Ising ring of five spins with a uniform cavity mode

With Pauli matrices X, Y, Z, and no cut-off on the quanta, whose energy is the unit,
H = h + a†a + gV(a + a†), g = 0.4,
h = 0.5(X₁ + X₂ + X₃ + X₄ + X₅) + 0.25(Z₁Z₂ + Z₁Z₅ + Z₂Z₃ + Z₃Z₄ + Z₄Z₅),
V = Z₁ + Z₂ + Z₃ + Z₄ + Z₅.
Enclose the lowest energy E.

Bounds are rounded outwards (lower ones down, upper ones up). Gaps come from the printed numbers.

h has the lowest level −2.655. With |A|² = A†A, dropping |a + gV|² leaves h − 0.16V² ≥ −3.695, where
V² = 5 + 2(Z₁Z₂ + Z₁Z₃ + Z₁Z₄ + Z₁Z₅ + Z₂Z₃ + Z₂Z₄ + Z₂Z₅ + Z₃Z₄ + Z₃Z₅ + Z₄Z₅).
The bound ignores the commutators
C = [h, V] = −i(Y₁ + Y₂ + Y₃ + Y₄ + Y₅),
D = [V, C] = −2(X₁ + X₂ + X₃ + X₄ + X₅),
C†C = 5 + 2(Y₁Y₂ + Y₁Y₃ + Y₁Y₄ + Y₁Y₅ + Y₂Y₃ + Y₂Y₄ + Y₂Y₅ + Y₃Y₄ + Y₃Y₅ + Y₄Y₅).

Eigenstates have ⟨[H, Va]⟩ = ⟨(C − V)a − gV²⟩ = 0. Adding cg times this and its adjoint turns the square into |a + g(1 − c)V − gcC|², and leaves h − g²[(1 + c²)V² − c(1 − c)D + c²C†C]. Its lowest level, a lower bound on E for any c, is at least −3.643 at c = 0.05, −3.612 at 0.1, −3.605 at 0.15, −3.621 at 0.2 and −3.664 at 0.25 (near the best of eleven values tried, 10 ms in all). For c = 0.15 the operator is
h − 0.1636V² + 0.0204D − 0.0036C†C = −0.836 + 0.4592(X₁ + X₂ + X₃ + X₄ + X₅) − 0.0072(Y₁Y₂ + Y₁Y₃ + Y₁Y₄ + Y₁Y₅ + Y₂Y₃ + Y₂Y₄ + Y₂Y₅ + Y₃Y₄ + Y₃Y₅ + Y₄Y₅) − 0.0772(Z₁Z₂ + Z₁Z₅ + Z₂Z₃ + Z₃Z₄ + Z₄Z₅) − 0.3272(Z₁Z₃ + Z₁Z₄ + Z₂Z₄ + Z₂Z₅ + Z₃Z₅).

The adiabatic bound works with the coordinate q = (a + a†)/2 instead. The zero-point energy of an oscillator of frequency κ gives a†a ≥ (1 − κ²)q² − (1 − κ)/2, and what is left can be minimized at each q. The lowest level of h + 0.8qV is concave in q, so it lies above its chords, and its slope is at most 4 in size. At q = 0, ±0.4, …, ±2.4 it is at least −2.655, −2.872, −3.526, −4.568, −5.86, −7.284, −8.774. With κ = 0.1 the worst piece is −0.164 − 3.56q + 0.99q² − 0.45, at q ≈ 1.798, so E ≥ −3.815. A finer and wider grid gives −3.804 at κ = 0.1, and a coherent state at q = 1.8 gives E ≤ −3.320.

Ritz gives −2.869 with 1 quantum, −2.986 with 2, −3.184 with 4, −3.382 with 8 and −3.4014409 with 16. From below, E ≥ x if every 32×32 pivot Fₙ = h + n − x − (n + 1)g²VFₙ₊₁⁻¹V is positive, where a completed square shows Fₙ ≥ n/2 for large n. With that and Ritz at 28 quanta, E is in [−3.4014426, −3.4014425] (70 ms). Relative to the shift from h's level (≈ 0.746) the gaps are 39% (square), 27% (commutator) and 54% (adiabatic).

uncertified means | h | V² | D | C†C
lowest level at c = 0 | −1.40 | 14.34 | 7.77 | 1.67
at c = 0.15 | −1.08 | 16.26 | 7.02 | 1.82
Ritz state, with ⟨a†a⟩ ≈ 2.7 | −0.53 | 18.47 | 5.43 | 5.17

As g varies, with the lower bounds on the left:
g | square | commutator (c) | adiabatic (κ) | E | coherent state
0.1 | −2.688 | −2.676 (0.25) | −2.680 (0.95) | [−2.668, −2.667] | −2.654
0.2 | −2.795 | −2.747 (0.25) | −2.756 (0.8) | [−2.712, −2.711] | −2.654
0.3 | −3.032 | −2.924 (0.25) | −2.925 (0.5) | [−2.818, −2.817] | −2.654
0.4 | −3.695 | −3.605 (0.15) | −3.804 (0.1) | [−3.402, −3.401] | −3.320
0.6 | −8.017 | −8.004 (0.03) | −8.449 (0.05) | [−7.959, −7.958] | −7.950
0.8 | −14.886 | −14.880 (0.02) | −15.356 (0) | [−14.858, −14.857] | −14.855